Weighted Anderson clusters for a spin-½ Heisenberg strip with five sites, one hexagon and one pendant spin per cell

Each cell n ∈ ℤ has spins aₙ, bₙ, cₙ, dₙ and fₙ of length ½ (ħ = 1), and

H = Σₙ [−aₙ·bₙ − aₙ·cₙ − aₙ·dₙ + cₙ·aₙ₊₁ − dₙ·fₙ + fₙ·cₙ₊₁].

Bound the ground-state energy per cell, e, by sharing each coupling among its copies in a finite cluster, equally and then optimally.

Gaps and percentage ranges come from the printed, rounded bounds, and the ranges are rounded outwards (lower ends down, upper ends up).

If the translates of K add up to H, then e is at least K's lowest level. All bounds are verified and rounded outwards. On the consecutive sites f₁, a₂, b₂, c₂, d₂, f₂, a₃ (written f₁…a₃), equal shares give

K = −a₂·b₂ − a₂·c₂ − a₂·d₂ + c₂·a₃ − d₂·f₂ + f₁·c₂.

The sectors of K begin at −1.651 for total spin ½ (14 multiplets), −1.9231 for 3/2 (14), −1.759 for 5/2 (6) and −0.5 for 7/2 (1). So e ≥ −1.924.

On d₁…a₃, equal shares give

K = −a₂·b₂ − a₂·c₂ − a₂·d₂ + c₂·a₃ − (1/2) (d₁·f₁ + d₂·f₂) + f₁·c₂.

The sectors of K begin at −1.688 for total spin 0 (14 multiplets), −1.903 for 1 (28), −1.849 for 2 (20), −1.719 for 3 (7) and −0.5 for 4 (1). So e ≥ −1.903.

The lowest multiplet has ⟨d₁·f₁⟩ = 0.218 and ⟨d₂·f₂⟩ = 0.248. To first order, moving part of a negative coupling to a copy with a lower mean raises the level. Optimizing and rounding gives

K = −a₂·b₂ − a₂·c₂ − a₂·d₂ + c₂·a₃ − 0.9 d₁·f₁ − 0.1 d₂·f₂ + f₁·c₂.

The sectors of K begin at −1.837 for total spin 0, −1.8954 for 1, −1.836 for 2, −1.702 for 3 and −0.5 for 4. So e ≥ −1.896.

Matrix-product states of bond dimension χ give e ≤ −1.671 (χ = 2), −1.768 (χ = 4), −1.777 (χ = 8), −1.780 (χ = 16) and −1.781 (χ = 32 to 48). For 13 of the 31 clusters tried, picked by their results, the table has the lower bound with equal shares, that level's total spin, and the bound with optimized shares. A gap is the distance to −1.781 as a fraction of |e| ≈ 1.781.

cluster | spins | states | equal shares | total spin | gap | optimized | gap | time
f₁…a₃ | 7 | 128 | −1.924 | 3/2 | 8.0% | −1.924 | 8.0% | 0.02 s
d₁…a₃ | 8 | 256 | −1.903 | 1 | 6.9% | −1.896 | 6.5% | 0.04 s
d₁…b₃ | 9 | 512 | −1.883 | ½ | 5.7% | −1.864 | 4.7% | 0.06 s
a₁…f₂ | 10 | 1024 | −2.118 | 0 | 19% | −2.022 | 14% | 0.1 s
b₁…a₃ | 10 | 1024 | −1.894 | degenerate | 6.3% | −1.869 | 4.9% | 0.07 s
c₁…b₃ | 10 | 1024 | −1.892 | 0 | 6.2% | −1.842 | 3.4% | 0.1 s
d₁…c₃ | 10 | 1024 | −1.939 | 0 | 8.9% | −1.851 | 3.9% | 0.2 s
f₁…d₃ | 10 | 1024 | −1.904 | 0 | 6.9% | −1.855 | 4.2% | 0.1 s
d₁…d₃ | 11 | 2048 | −1.905 | ½ | 7.0% | −1.822 | 2.3% | 0.3 s
c₁…d₃ | 12 | 4096 | −1.896 | 1 | 6.5% | −1.813 | 1.8% | 0.5 s
d₁…a₄ | 13 | 8192 | −1.850 | ½ | 3.9% | −1.812 | 1.7% | 0.8 s
d₁…b₄ | 14 | 16384 | −1.838 | 0 | 3.2% | −1.810 | 1.6% | 2 s
c₁…a₄ | 14 | 16384 | −1.857 | 1 | 4.3% | −1.807 | 1.5% | 2 s

So −1.807 ≤ e ≤ −1.781. The lower bound comes from the row c₁…a₄, whose shares are listed below. Optimized, d₁…d₃ already beats the −1.838 of 14 spins with equal shares. The cluster a₁…f₂, which cuts c₀·a₁, f₀·c₁ on the left and c₂·a₃, f₂·c₃ on the right, leaves an optimized gap of 0.241, which is 4.0 times the 0.061 of c₁…b₃, which cuts a₁·c₁, a₁·d₁, f₀·c₁ on the left and a₃·c₃, a₃·d₃, f₂·c₃ on the right. On d₁…d₃ optimizing gains 0.083. With the rest kept equal, reweighting aₙ·bₙ, aₙ·cₙ, aₙ·dₙ and dₙ·fₙ alone recovers 59% of the unrounded gain; fₙ·cₙ₊₁ alone, 64% (separate gains need not add up).

On c₁…a₄, the rounded shares below, listed from left to right, prove e ≥ −1.807. At the optimum, some state of the lowest level gives all copies of a term one mean. The means are uncertified.

term | copies' means at equal shares | new shares | common mean at the optimum | trial state
aₙ·bₙ | 0.24, 0.24 | −0.02, −0.98 | 0.238 | 0.238
aₙ·cₙ | 0.19, 0.20 | −0.39, −0.61 | 0.212 | 0.201
aₙ·dₙ | 0.23, 0.24 | 0, −1 | 0.238 | 0.234
cₙ·aₙ₊₁ | −0.52, −0.30, −0.42 | 0.05, 0.8, 0.15 | −0.390 | −0.386
dₙ·fₙ | 0.20, 0.21, 0.25 | −0.8, −0.16, −0.04 | 0.224 | 0.221
fₙ·cₙ₊₁ | −0.57, −0.53 | 0.75, 0.25 | −0.505 | −0.502

The classical energy is −1.5, so fluctuations deepen it by 18.7 to 20.5%. Linear spin-wave theory gives −1.7263, above [−1.807, −1.781].

With coupling J on cₙ·aₙ₊₁ and fₙ·cₙ₊₁, the cluster d₁…a₃ has these rounded best shares. The upper bounds use χ ≤ 16.

J | equal-share bound | shares of dₙ·fₙ | e ≥ | e ≤
0.25 | −1.201 | −0.75, −0.25 | −1.201 | −1.163
0.5 | −1.427 | −0.75, −0.25 | −1.425 | −1.355
1.5 | −2.391 | −11/12, −1/12 | −2.380 | −2.235
2 | −2.884 | −0.9, −0.1 | −2.869 | −2.705